Bazley's bounds for two electrons in a three-dimensional trap, with truncated Coulomb repulsion

Two electrons in ℝ³ have H = ½(p₁² + p₂² + r₁² + r₂²) + V in oscillator units, with V = 3/(0.5 + r) at distance r. E is the lowest level with relative angular momentum 0 (a singlet) and an unexcited centre of mass.

Bounds are rounded outwards (lower ones down, upper ones up). Gaps and other percentages come from the printed numbers.

Write the state as f(r) times the free exp(−r²/4). On f, H = 3 + K + V, and means ⟨…⟩ have the weight r² exp(−r²/2). Here Krᵏ = k rᵏ − k(k + 1) rᵏ⁻², so Kr² = −6 + 2r² and Kr⁴ = −20r² + 4r⁴. ⟨Krᵏ⟩ = 0 and ⟨r⟩ = μ = 2√(2/π) ≈ 1.595769 give ⟨r²⟩ = 3, ⟨r³⟩ = 4μ, ⟨r⁴⟩ = 15, ⟨r⁵⟩ = 24μ, ⟨r⁶⟩ = 105, ⟨r⁷⟩ = 192μ, ⟨r⁸⟩ = 945 and ⟨r⁹⟩ = 1920μ.

K has eigenfunctions f₀ = 1, f₁ = 1 − (1/3)r² and f₂ = 1 − (2/3)r² + (1/15)r⁴, at 0, 2 and 4, and ⟨f₁²⟩ = ⟨1 − (2/3)r² + (1/9)r⁴⟩ = 1 − 2 + 5/3 = 2/3 and ⟨f₂²⟩ = ⟨1 − (4/3)r² + (26/45)r⁴ − (4/45)r⁶ + (1/225)r⁸⟩ = 1 − 4 + 26/3 − 28/3 + 21/5 = 8/15. If P projects on the first n, Schwarz's inequality gives Bazley's V ≥ P(PV⁻¹P)⁻¹P. K plus this smaller operator is an n × n matrix with all other levels untouched, so its levels are lower bounds. V⁻¹ = (0.5 + r)/3 needs
⟨f₀|0.5 + r|f₀⟩ = ⟨1/2 + r⟩ = 1/2 + μ
⟨f₀|0.5 + r|f₁⟩ = ⟨1/2 + r − (1/6)r² − (1/3)r³⟩ = 1/2 + μ − 1/2 − (4/3)μ = −(1/3)μ
⟨f₁|0.5 + r|f₁⟩ = ⟨1/2 + r − (1/3)r² − (2/3)r³ + (1/18)r⁴ + (1/9)r⁵⟩ = 1/3 + μ
⟨f₀|0.5 + r|f₂⟩ = ⟨1/2 + r − (1/3)r² − (2/3)r³ + (1/30)r⁴ + (1/15)r⁵⟩ = −(1/15)μ
⟨f₁|0.5 + r|f₂⟩ = ⟨1/2 + r − (1/2)r² − r³ + (13/90)r⁴ + (13/45)r⁵ − (1/90)r⁶ − (1/45)r⁷⟩ = −(1/3)μ
⟨f₂|0.5 + r|f₂⟩ = ⟨1/2 + r − (2/3)r² − (4/3)r³ + (13/45)r⁴ + (26/45)r⁵ − (2/45)r⁶ − (4/45)r⁷ + (1/450)r⁸ + (1/225)r⁹⟩ = 4/15 + μ.
Normalized, V⁻¹ ≈ [[0.6986, −0.2172, −0.04856], [−0.2172, 0.9646, −0.2974], [−0.04856, −0.2974, 1.164]], which is inverted before rounding.
n = 1 gives the level 3/(1/2 + μ) ≈ 1.431 < 2, so E − 3 ≥ 1.431.
For n = 2, inverting and adding K gives [[1.5392, 0.3465], [0.3465, 3.1148]], with lowest eigenvalue 2.327 − √(0.7878² + 0.3465²) ≈ 1.466 < 4, so E − 3 ≥ 1.466.
For n = 3, inverting and adding K gives [[1.569, 0.405, 0.169], [0.405, 3.230, 0.331], [0.169, 0.331, 4.951]], with lowest eigenvalue 1.473 < 6, so E − 3 ≥ 1.473.

Rayleigh–Ritz in the same functions gives upper bounds. Here are the bounds on E − 3, with gaps relative to V's shift of this level, about 1.48.
n | lower | upper | gap
1 | 1.431 | 1.602 | 12%
2 | 1.466 | 1.488 | 1.5%
4 | 1.4759 | 1.4815 | 0.38%
8 | 1.4791 | 1.4807 | 0.11%
16 | 1.48010 | 1.48049 | 0.026%
32 | 1.480374 | 1.480464 | 0.0061%
The last step divides the gap by 0.026/0.0061 ≈ 4.3, and 96% of the rest is the lower bound's, measured from the middle of the final enclosure. Inner projections and Rayleigh–Ritz on 16 powers of r, odd ones included (0.15 s), give 1.4804600361 ≤ E − 3 ≤ 1.4804600443. Altogether 4.4804600361 ≤ E ≤ 4.4804600443.